Certified correlations of the spin-½ Heisenberg asymmetric sawtooth chain

Each cell n ∈ ℤ has spins aₙ and bₙ of length ½ (ħ = 1), and

H = Σₙ [aₙ·bₙ + 0.5 bₙ·aₙ₊₁ + 0.25 aₙ·aₙ₊₁].

Bound the mean of O = bₙ·aₙ₊₂, averaged over n, in every ground state, and then other correlations.

Bounds, including those on probabilities, are rounded outwards (lower ones down, upper ones up). Widths and probabilities come from the printed bounds.

The spectrum of O runs from −0.75 to 0.25. A matrix-product state of bond dimension χ = 32 has energy at most U = −0.757403 per cell. A ground state of H is a trial state for H + tΣₙO, so if that operator's energy is at least L(t), then t⟨O⟩ ≥ L(t) − U.

For t = 0.25, that operator is the sum of the translates of

K = 0.85 a₁·b₁ + 0.15 a₂·b₂ + 0.4 b₁·a₂ + 0.1 b₂·a₃ + 0.15 a₁·a₂ + 0.1 a₂·a₃ + 0.25 b₁·a₃.

The sectors of K begin at −0.7861 for total spin ½, −0.599 for 3/2 and 0.5 for 5/2. So ⟨O⟩ ≥ (−0.787 + 0.757403)/0.25 ≥ −0.119.

For t = −0.25, take

K = 0.82 a₁·b₁ + 0.18 a₂·b₂ + 0.43 b₁·a₂ + 0.07 b₂·a₃ + 0.25 a₁·a₂ − 0.25 b₁·a₃.

The sectors of K begin at −0.773 for total spin ½, −0.569 for 3/2 and 0.375 for 5/2. So ⟨O⟩ ≤ (−0.773 + 0.757403)/(−0.25) ≤ 0.063.

Averaged over translations, any state's density matrix on the consecutive sites a₁, b₁, a₂, b₂, a₃, b₃, a₄, b₄, a₅, b₅ (written a₁…b₅) has equal marginals on its first and last eight spins. Minimizing the energy over all such matrices, at round values of t picked with hindsight from the optimization below, gives:

t | L(t) | ⟨O⟩
−0.02 | −0.757308 | ≤ −0.0047
−0.01 | −0.757352 | ≤ −0.0051
−0.005 | −0.757384 | ≤ −0.0038
0.005 | −0.757466 | ≥ −0.0126
0.01 | −0.757517 | ≥ −0.0114
0.02 | −0.757638 | ≥ −0.0118

With t optimized for each side, and shown rounded, the interval closes as follows. Each row rests on separate certificates, which are not printed. Widths are fractions of the operator's spectral range.

best cluster tried of each length, by L(0) | L(0) | best t (lower, upper) | ⟨O⟩ | width | time
a₁…a₃ | −0.7586 | 0.086, −0.0163 | −0.096 to 0.003 | 9.9% | 0.05 s
a₁…b₃ | −0.7586 | 0.086, −0.016329 | −0.096 to 0.002 | 9.8% | 0.08 s
a₁…a₄ | −0.75754 | 0.025, −0.019 | −0.027 to −0.004 | 2.3% | 0.2 s
a₁…b₄ | −0.75754 | 0.025, −0.019 | −0.027 to −0.004 | 2.3% | 0.2 s
a₁…a₅ | −0.757422 | 0.0119, −0.012 | −0.0114 to −0.0051 | 0.63% | 0.4 s
a₁…b₅ | −0.757422 | 0.0119, −0.012 | −0.0114 to −0.0051 | 0.63% | 2 s

Without any U, a₁…b₅ allows −0.75 to 0.25; with U = −0.312 (χ = 1), −0.615 to 0.25; with U = −0.7522 (χ = 2), −0.063 to 0.041.

The same method bounds other means. The last two columns, from the density matrix that gives L(0) and from the trial state, are uncertified.

operator | spectral range | proved on a₁…b₅ | width | at L(0) | trial state
aₙ·bₙ | 1 | −0.7413 to −0.7392 | 0.21% | −0.7403 | −0.7404
bₙ·aₙ₊₁ | 1 | −0.0661 to −0.0592 | 0.69% | −0.0627 | −0.0623
aₙ·aₙ₊₁ | 1 | 0.0540 to 0.0595 | 0.55% | 0.0567 | 0.0565
aₙ·bₙ₊₁ | 1 | −0.0635 to −0.0572 | 0.63% | −0.0603 | −0.0601
bₙ·aₙ₊₂ | 1 | −0.0114 to −0.0051 | 0.63% | −0.0082 | −0.0068
aₙ·aₙ₊₂ | 1 | 0.0058 to 0.0119 | 0.61% | 0.0089 | 0.0076
aₙ·bₙ₊₂ | 1 | −0.0128 to −0.0065 | 0.63% | −0.0096 | −0.0085
bₙ·aₙ₊₃ | 1 | −0.013 to −0.0006 | 1.2% | −0.010 | −0.001
aₙ·aₙ₊₃ | 1 | −0.001 to 0.012 | 1.3% | 0.009 | 0.001

These averages over n have consequences. The spins aₙ and bₙ are entangled for at least some n, as −0.7392 < −0.25, the limit for separable states, and form a singlet with mean probability 98.9 to 99.2%. The term 0.25 aₙ·aₙ₊₁ has a positive mean energy, at least 0.013. The sign of ⟨aₙ·aₙ₊₃⟩ stays open.